BHe⁶⁺ at a bond length of 8, lowest δ state: bounding the mean of (2z² − x² − y²)/2 from both sides by a moment bootstrap

An electron moves around two fixed nuclei on the z axis: A, of charge 5, at z = −4, and B, of charge 2, at z = 4. The boron nucleus is A, not B. The electron's distances are a from A and b from B. E is the lowest level with angular momentum 2 about the z axis. In atomic units, without the constant Coulomb energy between A and B,
  H = −∇²/2 + V, with V = −5/a − 2/b.
Take it as known from a trial state that E ≤ −1.63434. The trial state's other means are not bounds, however. The task is to bound the mean of (2z² − x² − y²)/2 in the exact state, without a basis set.

Use the prolate spheroidal coordinates λ = (a + b)/8 and μ = (a − b)/8, and let p = λ² − μ², so that λ ≥ 1, −1 ≤ μ ≤ 1 and V = 3μ/(4p) − 7λ/(4p). The lowest state is unique and has no nodes beyond those that its symmetry forces, so it is χ times a function of λ and μ, where χ = (x + iy)². As ∇²χ = 0, ∇²(χf) = χΔf, where Δf = ∇²f + 2∇χ·∇f/χ. Then
  |∇λ|² = (λ² − 1)/(16p), |∇μ|² = (1 − μ²)/(16p), ∇λ·∇μ = 0, Δλ = 3λ/(8p), Δμ = −3μ/(8p).
The quantity to bound is the mean of O = 8 − 8λ² − 8μ² + 24λ²μ². In the trial state, which comes from a large variational calculation, this mean is about 14.1 (computed).

Let ψ be the lowest state, ⟨X⟩ the mean of X with weight |ψ|², and g = ∇ ln(ψ/χ). For any function f, ⟨f(H − E)⟩ = 0, which after integrating by parts reads
  ⟨f|g|²/2 + f(V − E) − Δf/4⟩ = 0.
For any vector field Y, integrating by parts gives
  ⟨Y·g + div Y/2⟩ = 0,
where div includes the weight |χ|², so that div(h∇v) = ∇h·∇v + hΔv. Here Y and ∇f must stay bounded near the charges, have no jumps, and grow at most like a power, so that no boundary term is left. The bootstrap keeps a few of these identities, forgets that they come from a wave function, and allows any probability distribution of the configuration and of g that satisfies them. The bound is the most extreme mean of any allowed distribution. An identity that this distribution already satisfies can't improve it alone. One that it violates may not either, if other distributions tie with it. To prove a bound, add the identities with multipliers, so that f and Y become sums. Completing the square in g gives
  ⟨f(V − E) − Δf/4 + div Y/2 − |Y|²/(2f)⟩ ≤ 0, provided that f ≥ 0.
As f ≥ 0, this stays true with E raised to −1.63434. Call the function in these brackets U. Then if O + U ≥ C everywhere, ⟨O⟩ ≥ C, and if O − U ≤ C everywhere, ⟨O⟩ ≤ C. “Proved” means that this was verified rigorously for all configurations by Bernstein subdivision. Proved bounds are rounded outwards. Limits are for ε → 0⁺, and a vanishing probability can still add to a mean that is large there. The distributions are rounded, so they meet even the kept identities only to within about 3% of their terms.

Each round scans a list of 26 simple identities for single additions, taking each f with its matching Y. It also looks for groups, by adding all the identities up to some degree and, if they gain, dropping the least useful in turn. It sets aside additions that gain too little, are numerically doubtful, or would bring more than 6 new identities or 14 in all. Of the rest it keeps the one with the largest estimate of ln(old gap/new gap)/(n + 1), even if another has a better bound. Here n is the number of identities added, and the gap is to the trial state's mean of O. Any other additions shown are picked afterwards, and only if their bounds are worse and don't nearly tie. The tests on the distributions also come afterwards, and play no part in the choice.

First the lower bound. Start with (1) and (2):
  (1) f = 1: ⟨|g|²⟩/2 + 3⟨μ/p⟩/4 − 7⟨λ/p⟩/4 − E = 0.
  (2) Y = ∇λ: ⟨∇λ·g⟩ + 3⟨λ/p⟩/16 = 0.
No bound is found with these alone, so the search first adds (3) and (4):
  (3) f = λ³: ⟨λ³|g|²⟩/2 + 3⟨λ/p⟩/32 − 3⟨λ³/p⟩/8 − 7⟨λ⁴/p⟩/4 + 3⟨λ³μ/p⟩/4 − E⟨λ³⟩ = 0.
  (4) Y = λ³∇λ: ⟨λ³∇λ·g⟩ + 9⟨λ⁴/p⟩/32 − 3⟨λ²/p⟩/32 = 0.
With f = 8λ³ − 8 and Y = (50λ³ − 30)∇λ, ⟨O⟩ ≥ −0.1 is proved.

Round 1. Some of the candidate identities:
  (5) Y = λ∇μ: ⟨λ∇μ·g⟩ − 3⟨λμ/p⟩/16 = 0.
  (6) Y = λμ∇μ: ⟨λμ∇μ·g⟩ + ⟨λ/p⟩/32 − 7⟨λμ²/p⟩/32 = 0.
  (7) f = μ²: ⟨μ²|g|²⟩/2 − ⟨1/p⟩/32 + 7⟨μ²/p⟩/32 − 7⟨λμ²/p⟩/4 + 3⟨μ³/p⟩/4 − E⟨μ²⟩ = 0.
  (8) Y = μ²∇λ: ⟨μ²∇λ·g⟩ + 3⟨λμ²/p⟩/16 = 0.
  (9) Y = ∇μ: ⟨∇μ·g⟩ − 3⟨μ/p⟩/16 = 0.
Adding identities to those kept so far would give (computed):
  (5): ⟨O⟩ ≥ 1.9
  (6): ⟨O⟩ ≥ 8.7
  (7) and (8): ⟨O⟩ ≥ 1.5
  (9): ⟨O⟩ ≥ 1.7
Keep (6). With f = 1.5 + 14λ³ and Y = (40 + 100λ³)∇λ − 120λμ∇μ, ⟨O⟩ ≥ 8.6 is proved.
The allowed distribution with the smallest ⟨O⟩ is about this one (computed), which no wave function has:
  probability 0.914 at λ = 1.182, μ = −0.74 (1.8 from A), with g = −8.33∇λ − 4.26∇μ
  probability 0.082 at λ = 1.76, μ = −0.2 (6.2 from A), with g = −7.52∇λ − 0.54∇μ
  probability 0.004 at λ = 1.26, μ = −1 (on the axis, 1.0 from A), with g = −8.14∇λ − 5.12∇μ

Round 2. Some of the candidate identities, tested on this distribution with E = −1.63434:
  (9) as above.
    Here the left side is −0.130 + 0.152 ≈ 0.022.
  (10) f = μ: ⟨μ|g|²⟩/2 + 3⟨μ/p⟩/32 − 7⟨λμ/p⟩/4 + 3⟨μ²/p⟩/4 − E⟨μ⟩ = 0.
    Here the left side is −0.92 − 0.08 + 1.68 + 0.45 − 1.14 ≈ −0.01.
  (11) Y = μ∇λ: ⟨μ∇λ·g⟩ + 3⟨λμ/p⟩/16 = 0.
    Here the left side is 0.172 − 0.180 ≈ −0.008.
  (12) Y = μ∇μ: ⟨μ∇μ·g⟩ + ⟨1/p⟩/32 − 7⟨μ²/p⟩/32 = 0.
    Here the left side is 0.096 + 0.035 − 0.131 ≈ 0.000.
  (13) f = λ: ⟨λ|g|²⟩/2 − 3⟨λ/p⟩/32 − 7⟨λ²/p⟩/4 + 3⟨λμ/p⟩/4 − E⟨λ⟩ = 0.
    Here the left side is 1.61 − 0.12 − 2.79 − 0.72 + 2.01 ≈ −0.01.
  (5) as above.
    Here the left side is −0.155 + 0.180 ≈ 0.025.
  (7) as above.
    Here the left side is 0.67 − 0.03 + 0.13 − 1.24 − 0.33 + 0.83 ≈ 0.03.
  (8) as above.
    Here the left side is −0.125 + 0.133 ≈ 0.008.
Adding identities to those kept so far would give (computed):
  (9), (10), (11), (12) and (13): ⟨O⟩ ≥ 12.7
  (5): ⟨O⟩ ≥ 10.6
  (7) and (8): ⟨O⟩ ≥ 9.6
  (9): ⟨O⟩ ≥ 10.6
Keep (9), (10), (11), (12) and (13). Leaving one of them out would give, for example (computed):
  (9), (10), (11) and (12) alone: ⟨O⟩ ≥ 11.1
  (9), (10), (11) and (13) alone: ⟨O⟩ ≥ 12.0
With f = 237.1 − 30λ − 165μ + 18.1λ³ and Y = (1406.5 − 1140μ + 117λ³)∇λ + (1200 − 1100μ − 170λμ)∇μ, ⟨O⟩ ≥ 12.62 is proved.
The allowed distribution with the smallest ⟨O⟩ is about this one (computed), which no wave function has:
  probability 0.784 at λ = 1.267, μ = −0.72 (2.2 from A), with g = −6.95∇λ − 6.05∇μ
  probability 0.13 at λ = 1.38, μ = −1 (on the axis, 1.5 from A), with g = −6.99∇λ − 6.21∇μ
  probability 0.062 at λ = 1, μ = −0.8 (between A and B, 0.80 from A), with g = −6.82∇λ − 6.2∇μ
  probability 0.021 at λ = 2.1, μ = −0.2 (7.6 from A), with g = −7.25∇λ − 3.98∇μ
  probability 0.003 at λ = 1, μ = 0.83 (between A and B, 0.68 from B), with g = −6.54∇λ − 1.7∇μ
  probability 0.095ε at λ = 1, μ = ε − 1 (at A), with g = −6.83∇λ − 6.33∇μ

Round 3. Some of the candidate identities, tested on this distribution with E = −1.63434:
  (14) f = λμ: ⟨λμ|g|²⟩/2 + 3⟨λμ²/p⟩/4 − 7⟨λ²μ/p⟩/4 − E⟨λμ⟩ = 0.
    Here the left side is −1.31 + 0.63 + 2.26 − 1.55 ≈ 0.03.
  (15) f = λ²: ⟨λ²|g|²⟩/2 + ⟨1/p⟩/32 − 7⟨λ²/p⟩/32 − 7⟨λ³/p⟩/4 + 3⟨λ²μ/p⟩/4 − E⟨λ²⟩ = 0.
    Here the left side is 2.28 + 0.03 − 0.37 − 3.71 − 0.97 + 2.72 ≈ −0.02.
  (16) Y = λ²∇λ: ⟨λ²∇λ·g⟩ + ⟨λ³/p⟩/4 − ⟨λ/p⟩/16 = 0.
    Here the left side is −0.445 + 0.530 − 0.084 ≈ 0.001.
  (17) Y = λ²∇μ: ⟨λ²∇μ·g⟩ − 3⟨λ²μ/p⟩/16 = 0.
    Here the left side is −0.240 + 0.242 ≈ 0.002.
  (18) Y = λμ∇λ: ⟨λμ∇λ·g⟩ + 7⟨λ²μ/p⟩/32 − ⟨μ/p⟩/32 = 0.
    Here the left side is 0.255 − 0.282 + 0.026 ≈ −0.001.
  (19) Y = λ∇λ: ⟨λ∇λ·g⟩ + 7⟨λ²/p⟩/32 − ⟨1/p⟩/32 = 0.
    Here the left side is −0.334 + 0.368 − 0.034 ≈ 0.000.
Adding identities to those kept so far would give (computed):
  (15) and (16): ⟨O⟩ ≥ 12.76
  (17): no gain (meaning under about 1% of what is left to gain)
  (19): no gain
  (14) and (18): ⟨O⟩ ≥ 13.13
Keep (14) and (18). Leaving one of them out would give, for example (computed):
  (14) alone: ⟨O⟩ ≥ 13.04
  (18) alone: ⟨O⟩ ≥ 12.91
With f = 163.2 + 8λ − 240μ + 110λμ + 5.95λ³ and Y = (1178.8 − 1330μ + 500λμ + 36.6λ³)∇λ + (930 − 1600μ + 587λμ)∇μ, ⟨O⟩ ≥ 13.09 is proved.
One more round was tried, but did not end in a better proved bound.

Now the upper bound. Start with (1) and (2).
No bound is found with these alone, so the search first adds (15) and (16).
With f = 15λ² − 15 and Y = (40λ² − 20)∇λ, ⟨O⟩ ≤ 51 is proved.

Round 1. Adding identities to those kept so far would give (computed):
  (19): ⟨O⟩ ≤ 50
  (10) and (11): no gain
  (9): ⟨O⟩ ≤ 49
  (6): ⟨O⟩ ≤ 22
  (13) and (19): ⟨O⟩ ≤ 44
Keep (6). With f = 11 + 15λ² and Y = (170 + 40λ²)∇λ − 260λμ∇μ, ⟨O⟩ ≤ 22.1 is proved.
The allowed distribution with the largest ⟨O⟩ is about this one (computed), which no wave function has:
  probability 0.89 at λ = 1.23, μ = −0.82 (1.6 from A), with g = −6.84∇λ − 7.78∇μ
  probability 0.11 at λ = 2.15, μ = −1 (on the axis, 4.6 from A), with g = −4.42∇λ − 6.96∇μ

Round 2. Some of the candidate identities, tested on this distribution with E = −1.63434:
  (8) as above.
    Here the left side is −0.187 + 0.176 ≈ −0.011.
  (7) as above.
    Here the left side is 1.04 − 0.03 + 0.16 − 1.65 − 0.46 + 1.16 ≈ 0.22.
  (10) as above.
    Here the left side is −1.26 − 0.08 + 1.98 + 0.56 − 1.37 ≈ −0.17.
  (11) as above.
    Here the left side is 0.221 − 0.212 ≈ 0.009.
  (9) as above.
    Here the left side is −0.169 + 0.168 ≈ −0.001.
Adding identities to those kept so far would give (computed):
  (7) and (8): ⟨O⟩ ≤ 17.0
  (10) and (11): ⟨O⟩ ≤ 20.8
  (9): ⟨O⟩ ≤ 20.3
Keep (7) and (8). Leaving one of them out would give, for example (computed):
  (8) alone: ⟨O⟩ ≤ 20.3
  (7) alone: ⟨O⟩ ≤ 17.4
With f = −6.7 + 17.5λ² + 42μ² and Y = (80 + 70λ² + 200μ²)∇λ − 330λμ∇μ, ⟨O⟩ ≤ 17.2 is proved.
The allowed distribution with the largest ⟨O⟩ is left out, because once rounded it would make an addition that gains look useless.

Round 3. Adding identities to those kept so far would give (computed):
  (5): ⟨O⟩ ≤ 16.74
  (9), (10), (11), (12) and (19): ⟨O⟩ ≤ 14.98
  (11): no gain
  (9): ⟨O⟩ ≤ 16.54
Keep (9), (10), (11), (12) and (19). Leaving one of them out would give, for example (computed):
  (9), (10), (11) and (12) alone: ⟨O⟩ ≤ 16.06
  (9), (10), (11) and (19) alone: ⟨O⟩ ≤ 16.27
With f = 296.08 − 276μ + 14.6λ² + 15.5μ² and Y = (2031 + 300λ − 1900μ + 0.4λ² − 300μ²)∇λ + (1800 − 2400μ + 240λμ)∇μ, ⟨O⟩ ≤ 15.02 is proved.
The allowed distribution with the largest ⟨O⟩ is about this one (computed), which no wave function has:
  probability 0.823 at λ = 1.261, μ = −0.72 (2.2 from A), with g = −6.89∇λ − 6.29∇μ
  probability 0.11 at λ = 1.59, μ = −1 (on the axis, 2.4 from A), with g = −6.58∇λ − 6.11∇μ
  probability 0.037 at λ = 1, μ = −0.84 (between A and B, 0.64 from A), with g = −6.71∇λ − 6.53∇μ
  probability 0.022 at λ = 1.09, μ = −1 (on the axis, 0.36 from A), with g = −6.54∇λ − 6.51∇μ
  probability 0.004 at λ = 1.59, μ = 0.3 (5.2 from B), with g = −7.6∇λ − 4.75∇μ
  probability 0.004 at λ = 2.9, μ = 1 (on the axis, 7.6 from B), with g = −4.45∇λ − 0.61∇μ

Round 4. Some of the candidate identities, tested on this distribution with E = −1.63434:
  (20) Y = λμ²∇λ: ⟨λμ²∇λ·g⟩ + 7⟨λ²μ²/p⟩/32 − ⟨μ²/p⟩/32 = 0.
    Here the left side is −0.213 + 0.229 − 0.021 ≈ −0.005.
  (14) as above.
    Here the left side is −1.33 + 0.63 + 2.27 − 1.57 ≈ 0.00.
  (18) as above.
    Here the left side is 0.255 − 0.284 + 0.026 ≈ −0.003.
  (21) f = λμ²: ⟨λμ²|g|²⟩/2 − ⟨λ/p⟩/32 + ⟨λμ²/p⟩/8 − 7⟨λ²μ²/p⟩/4 + 3⟨λμ³/p⟩/4 − E⟨λμ²⟩ = 0.
    Here the left side is 1.05 − 0.04 + 0.10 − 1.83 − 0.51 + 1.27 ≈ 0.04.
  (5) as above.
    Here the left side is −0.199 + 0.195 ≈ −0.004.
Adding identities to those kept so far would give (computed):
  (14) and (18): ⟨O⟩ ≤ 14.95
  (20) and (21): ⟨O⟩ ≤ 14.46
  (5): ⟨O⟩ ≤ 14.94
Keep (20) and (21). Leaving one of them out would give, for example (computed):
  (20) alone: ⟨O⟩ ≤ 14.77
  (21) alone: ⟨O⟩ ≤ 14.58
With f = 122.59 − 136μ + 11.382λ² − 42.7μ² + 48λμ² and Y = (714.6 + 240λ − 910μ + 27λ² − 210μ² + 160λμ²)∇λ + (800 − 600μ − 391λμ)∇μ, ⟨O⟩ ≤ 14.48 is proved.

Together, 13.09 ≤ ⟨O⟩ ≤ 14.48.